3 to 17 fermions held together by an exponential well in two dimensions

N identical fermions move in the two-dimensional continuum at zero total momentum, with H = Σpᵢ²/2m + Σv(rᵢⱼ) over all pairs and v(r) = −12 exp(−r). Units are ħ = m = 1. All have the same spin. Bound the bottom E of the spectrum for N = 3, 5, 10 and 17.

Bounds are rounded outwards (lower ones down, upper ones up), with each boson energy in the summary rounded up. Gaps come from the printed numbers.

Pairs. At zero total momentum H is the sum over pairs of ap² + v with a = 2/N (Hall–Post), so an even pair is above that operator's lowest even level, and an odd pair above its lowest odd one (0 if there is none). Here every pair is odd.
Stars. H is also half the sum, over each choice of a central particle, of the others moving independently around it in ap² + v with a = 1/(N − 1) (Lévy-Leblond). They must fill its levels by Pauli's rule. Let Fₙ be the sum of the lowest n states; labels such as 1p count the levels within a partial wave. A spin state with n particles then contributes [(N − n)Fₙ + nFₙ₋₁]/2.
Upper bounds come from determinants of oscillator orbitals, the lowest being exp(−r²/2s), filled in the order x, y, xx, xy, …. With Q quanta, their internal kinetic energy is (Q + (N − 1))/2s, and their potential energy is a sum of Talmi integrals Iₖ, the means of v in the densities r²ᵏ exp(−r²/2s). As v is concave in r², any tangent α + λr² lies above it, and that solvable problem bounds E from the same side (envelope theory).

N = 3. At a = 2/3 the even and odd levels are at least −5.526 and −2.442. So E ≥ 3 × (−2.442) ≥ −7.33. At a = 1/2 the lowest states are at or above −5.999 (1s) and −3.023 (1p ×2), so E ≥ 1.5 F₂ = 1.5 × (−9.022) ≥ −13.54. The determinant has Q = 2 and ⟨H⟩ = 2/s + 3I₁. At s = 0.324, I₀, I₁, … ≈ −6.270, −4.421, so ⟨H⟩ ≈ 6.17 − 13.26 and E ≤ −7.09. The tangent at r = 1.1 has α ≈ −6.1914 and λ ≈ 1.8157, so E ≤ 3α + 4√(6λ) ≤ −5.37.

N = 5. At a = 2/5 the even and odd levels are at least −6.350 and −3.473. So E ≥ 10 × (−3.473) ≥ −34.73. At a = 1/4 the lowest states are at or above −7.041 (1s), −4.397 (1p ×2) and −3.074 (2s), so E ≥ 2.5 F₄ = 2.5 × (−18.909) ≥ −47.28. The determinant has Q = 6 and ⟨H⟩ = 5/s + (79/8)I₁ − (19/4)I₂ + (39/8)I₃. At s = 0.246, I₀, I₁, … ≈ −6.771, −4.989, −3.959, −3.263, so ⟨H⟩ ≈ 20.33 − 46.37 and E ≤ −26.04. The tangent at r = 1.06 has α ≈ −6.361 and λ ≈ 1.961, so E ≤ 10α + 10√(10λ) ≤ −19.32.

N = 10. At a = 1/5 the even and odd levels are at least −7.346 and −4.819. So E ≥ 45 × (−4.819) ≥ −216.9. At a = 1/9 the lowest states are at or above −8.078 (1s), −5.862 (1p ×2), −4.627 (2s), −4.243 (1d ×2), −3.418 (2p ×2) and −2.980 (1f ×2), so E ≥ 5 F₉ = 5 × (−42.731) ≥ −213.7. The determinant has Q = 20 and ⟨H⟩ = 14.5/s + 45I₁ − 55I₂ + 85I₃ − 60I₄ + 30I₅. At s = 0.161, I₀, I₁, … ≈ −7.499, −5.851, −4.852, −4.149, −3.617, −3.197, so ⟨H⟩ ≈ 90.1 − 228.0 and E ≤ −137.9. The tangent at r = 0.97 has α ≈ −6.755 and λ ≈ 2.345, so E ≤ 45α + 29√(20λ) ≤ −105.3.

N = 17. At a = 2/17 the even and odd levels are at least −8.011 and −5.766. So E ≥ 136 × (−5.766) ≥ −785. At a = 1/16 the lowest states are at or above −8.698 (1s), −6.777 (1p ×2), −5.650 (2s), −5.330 (1d ×2), −4.530 (2p ×2), −4.164 (1f ×2), −3.758 (3s), −3.566 (2d ×2), −3.195 (1g ×2) and −2.990 (3p ×2), so E ≥ 8.5 F₁₆ = 8.5 × (−76.220) ≥ −648. The determinant has Q = 50 and ⟨H⟩ = 33/s + ⟨V⟩. At s = 0.122, ⟨H⟩ ≈ 270.49 − 706.46 and E ≤ −435. The tangent at r = 0.954 has α ≈ −6.827 and λ ≈ 2.423, so E ≤ 136α + 66√(34λ) ≤ −329.

Summary. The first bound puts every pair in the even level. The gap is between the best lower bound and the upper one, relative to the size of the lower bound.
N | no Pauli rule | parity | stars | upper bound | gap
3 | −16.58 | −7.33 | −13.54 | −7.09 | 3.3% (parity)
5 | −63.50 | −34.73 | −47.28 | −26.04 | 25% (parity)
10 | −330.6 | −216.9 | −213.7 | −137.9 | 35% (stars)
17 | −1090 | −785 | −648 | −435 | 33% (stars)
Subtracting the energy of a Gaussian state of as many bosons proves that antisymmetry costs at least −7.33 + 16.40 = 9.07 for N = 3, −34.73 + 63.04 = 28.31 for N = 5, −213.7 + 329.1 = 115.4 for N = 10 and −648 + 1086 = 438 for N = 17.